Spin conditions in density-matrix bounds: AsO⁻ at 2 Å, (8e, 6o)

The bond is stretched from 1.70 to 2 Å. H is the Coulomb Hamiltonian of 8 electrons in the 6 natural orbitals of a CASSCF/cc-pVDZ solution, averaged equally over ³A₂ and ¹A₂, with 17 inner orbitals (10 a₁, 1 a₂, 3 b₁, 3 b₂) kept full. This finite model is defined by its integrals in double precision, and its lower bounds say nothing about the continuum.

Orbitals (C2v labels; main atomic weights):
1 (a₁): σ; O 2p 67%, As 4p 31%
2 (b₁), 3 (b₂): π; O 2p 62%, As 4p 38%
4 (b₁), 5 (b₂): π*; As 4p 62%, O 2p 37%
6 (a₁): σ*; As 4p 61%, O 2p 26%

The determinant Φ with occupations |222110⟩ and unpaired spins up lies at −2308.9243 hartree. E is H's lowest triplet eigenvalue, in millihartree (mEh) from there, and −E will be called the correlation energy. How much does each way of imposing the spin tighten the lower bound, and can the bounds order the triplet and the singlet of this H?

Energy bounds are rounded outwards (lower ones down, upper ones up). The gaps and percentages that follow come from the printed numbers.

⟨H⟩ is linear in the one- and two-electron density matrices (the moments), so its minimum under conditions that every state obeys is a lower bound, here certified in interval arithmetic. The minimizing moments are called the optimum. With annihilators a, occupations n = a†a and their total N, ⟨B†B⟩ ≥ 0 for any linear combination B of monomials aa (D), a†a† (Q) or a†a (G). For aaa (T1) or a†aa (T2), the three-electron terms cancel in ⟨B†B + BB†⟩ ≥ 0. T2′ is ⟨B†B + CC†⟩ ≥ 0, where C is of type a†aa and B adds single annihilators to it.

Full CI (28 ³A₂ functions) gives a state Ψ with the leading weights |222110⟩ 0.886, |211220⟩ 0.052, |112211⟩ 0.019, |121121⟩ 0.019, |022112⟩ 0.015, |011222⟩ 0.0042 and occupations 1.919, 1.921, 1.921, 1.078, 1.078, 0.083. Ψ proves E ≤ −103.575 and is numerically exact, so a lower bound's gap to that is its own slack. The lowest singlet (¹A₁, led by |222020⟩ 0.423, |222200⟩ 0.423) is at most −86.613 and the lowest quintet (⁵B₁, led by |221111⟩ 0.916, |211211⟩ 0.050) is at most 115.9.

With only ⟨X(N − 8)⟩ = 0, for X = 1 or a†a, every spin is admitted. ⟨X(S_z − 1)⟩ = 0 admits every S ≥ 1. ⟨S²⟩ = 2 on spin-averaged moments admits mixtures, such as 2/3 singlet and 1/3 quintet (2/3×0 + 1/3×6 = 2). Those trial states give 2/3×(−86.613) + 1/3×115.9 ≈ −19.1, which is above E, so this mixture does no harm. One can also fix ⟨S²⟩ together with any S_z of the triplet. In the top component, S_z = 1, which is Ψ's and has 5 ↑ and 3 ↓ electrons, ⟨S₋S₊⟩ = 2 − 1×2 = 0, so ⟨XS₊⟩ = 0 as well.

Lower bounds on E, with gaps over the correlation energy:
imposed | moments | DQG | DQG+T1 | DQG+T1+T2′ | seconds | ⟨S²⟩ at DQG
no spin | 120 | −114.67 (11%) | −112.26 (8.4%) | −106.20 (2.5%) | 0.04/0.06/0.2 | 1.94
S², averaged | 120 | −113.96 (10%) | −111.75 (7.9%) | −106.19 (2.5%) | 0.04/0.05/0.2 | 2.00
S_z = 1 alone | 276 | −109.00 (5.2%) | −108.03 (4.3%) | −104.917 (1.3%) | 0.1/0.2/1.0 | 2.00
S², S_z = 0 | 276 | −112.67 (8.8%) | −111.36 (7.5%) | −105.87 (2.2%) | 0.1/0.2/1 | 2.00
S², S_z = 1, S₊ | 276 | −108.98 (5.2%) | −108.01 (4.3%) | −104.844 (1.2%) | 0.1/0.2/0.8 | 2.00

The top component closes 48% of the averaged DQG gap. In a true triplet, the projection theorem gives that component's n↑, n↓ = n/2 ± 1/2 ⟨s·S⟩ for an orbital with occupation n and spin s. At the DQG optima (uncertified):
orbital | n↑, n↓ in Ψ | top component | averaged n | averaged ⟨s·S⟩ | implied n↑, n↓
1 | 0.958, 0.961 | 0.951, 0.955 | 1.896 | 0.008 | 0.952, 0.944
2 | 0.998, 0.922 | 0.998, 0.916 | 1.911 | 0.075 | 0.993, 0.918
3 | 0.998, 0.922 | 0.998, 0.916 | 1.911 | 0.075 | 0.993, 0.918
4 | 1.000, 0.078 | 0.999, 0.084 | 1.088 | 0.919 | 1.004, 0.085
5 | 1.000, 0.078 | 0.999, 0.084 | 1.088 | 0.919 | 1.004, 0.085
6 | 0.046, 0.037 | 0.054, 0.044 | 0.107 | 0.003 | 0.055, 0.052
No triplet has n₄↑ = 1.004 or n₅↑ = 1.004.

Even in the top component, the DQG optimum violates T1, for example on orbitals 1 [σ], 2, 3 [π], 5 [π*] and 6 [σ*]. Take B₁ = a₆↓a₃↓a₂↓ and B₂ = a₅↓a₂↓a₁↓ (braces are anticommutators).
rounded mean of | Ψ | DQG
{B₁†, B₁} = n₂↓n₃↓n₆↓ + (1−n₂↓)(1−n₃↓)(1−n₆↓) = 1 − n₂↓ − n₃↓ − n₆↓ + n₂↓n₃↓ + n₂↓n₆↓ + n₃↓n₆↓ | 0.0695 | 0.0816
{B₂†, B₂} = n₁↓n₂↓n₅↓ + (1−n₁↓)(1−n₂↓)(1−n₅↓) | 0.0181 | 0.0184
{B₁†, B₂} = −[n₂↓ + (1−n₂↓)]a†₃↓a†₆↓a₅↓a₁↓ = −a†₃↓a†₆↓a₅↓a₁↓ | 0.0329 | 0.0405
In the last column the cross term's size exceeds the Cauchy–Schwarz limit √(0.0816×0.0184) = 0.0387. For B = B₁ − 2B₂, ⟨B†B + BB†⟩ = 0.0816 + 4×0.0184 − 4×0.0405 = −0.0068, against 0.0103 in Ψ. Alone, this 2×2 block gives E ≥ −108.96, closing 0.4% of the gap.

There too, the DQG optimum violates T2, for example on orbitals 1 [σ], 2, 3 [π], 4 [π*] and 6 [σ*]. Take B₁ = a†₁↑a₃↓a₂↓ and B₂ = a†₆↑a₄↓a₃↓.
rounded mean of | Ψ | DQG
{B₁†, B₁} = (1−n₁↑)n₂↓n₃↓ + n₁↑(1−n₂↓)(1−n₃↓) = n₁↑ − n₁↑n₂↓ − n₁↑n₃↓ + n₂↓n₃↓ | 0.0680 | 0.0823
{B₂†, B₂} = n₃↓n₄↓(1−n₆↑) + (1−n₃↓)(1−n₄↓)n₆↑ | 0.0187 | 0.0184
{B₁†, B₂} = −[n₃↓ + (1−n₃↓)]a†₂↓a†₆↑a₄↓a₁↑ = −a†₂↓a†₆↑a₄↓a₁↑ | −0.0343 | −0.0411
In the last column the cross term's size exceeds the Cauchy–Schwarz limit √(0.0823×0.0184) = 0.0389. For B = B₁ + 2B₂, ⟨B†B + BB†⟩ = 0.0823 + 4×0.0184 − 4×0.0411 = −0.0085, against 0.0056 in Ψ. Alone, this 2×2 block gains next to nothing.

With averaged moments, the DQG optimum violates T1, for example on orbitals 1 [σ], 4 [π*] and 6 [σ*]. Take B₁ = a₆↑a₄↑a₁↓ and B₂ = a₆↑a₄↓a₁↑.
rounded mean of | averaged Ψ | DQG
{B₁†, B₁} = n₁↓n₄↑n₆↑ + (1−n₁↓)(1−n₄↑)(1−n₆↑) = 1 − n₁↓ − n₄↑ − n₆↑ + n₁↓n₄↑ + n₁↓n₆↑ + n₄↑n₆↑ | 0.0198 | 0.0138
{B₂†, B₂} = n₁↑n₄↓n₆↑ + (1−n₁↑)(1−n₄↓)(1−n₆↑) | 0.0014 | −0.0006
{B₁†, B₂} = [n₆↑ + (1−n₆↑)]a†₁↓a†₄↑a₄↓a₁↑ = a†₁↓a†₄↑a₄↓a₁↑ | 0.0008 | 0.0103
The last column's −0.0006 for B₂ is already impossible, and the cross term makes it worse. For B = B₁ − B₂, ⟨B†B + BB†⟩ = 0.0138 − 0.0006 − 2×0.0103 = −0.0074, against 0.0196 in the averaged Ψ.

The singlet is bounded with averaged moments and ⟨S²⟩ = 0. With the top component's bounds and the two trial energies, that encloses its height above the triplet.
conditions | singlet ≥ | at least | at most
DQG | −95.74 | −95.74 − (−103.575) = 7.835 | −86.613 − (−108.98) = 22.367
DQG+T1 | −94.99 | −94.99 − (−103.575) = 8.585 | −86.613 − (−108.01) = 21.397
DQG+T1+T2′ | −89.03 | −89.03 − (−103.575) = 14.545 | −86.613 − (−104.844) = 18.231
DQG proves that the triplet is the lower of the two in these orbitals, and the last rung pins the splitting to a width of 3.686, or 22% of the trial energies' difference.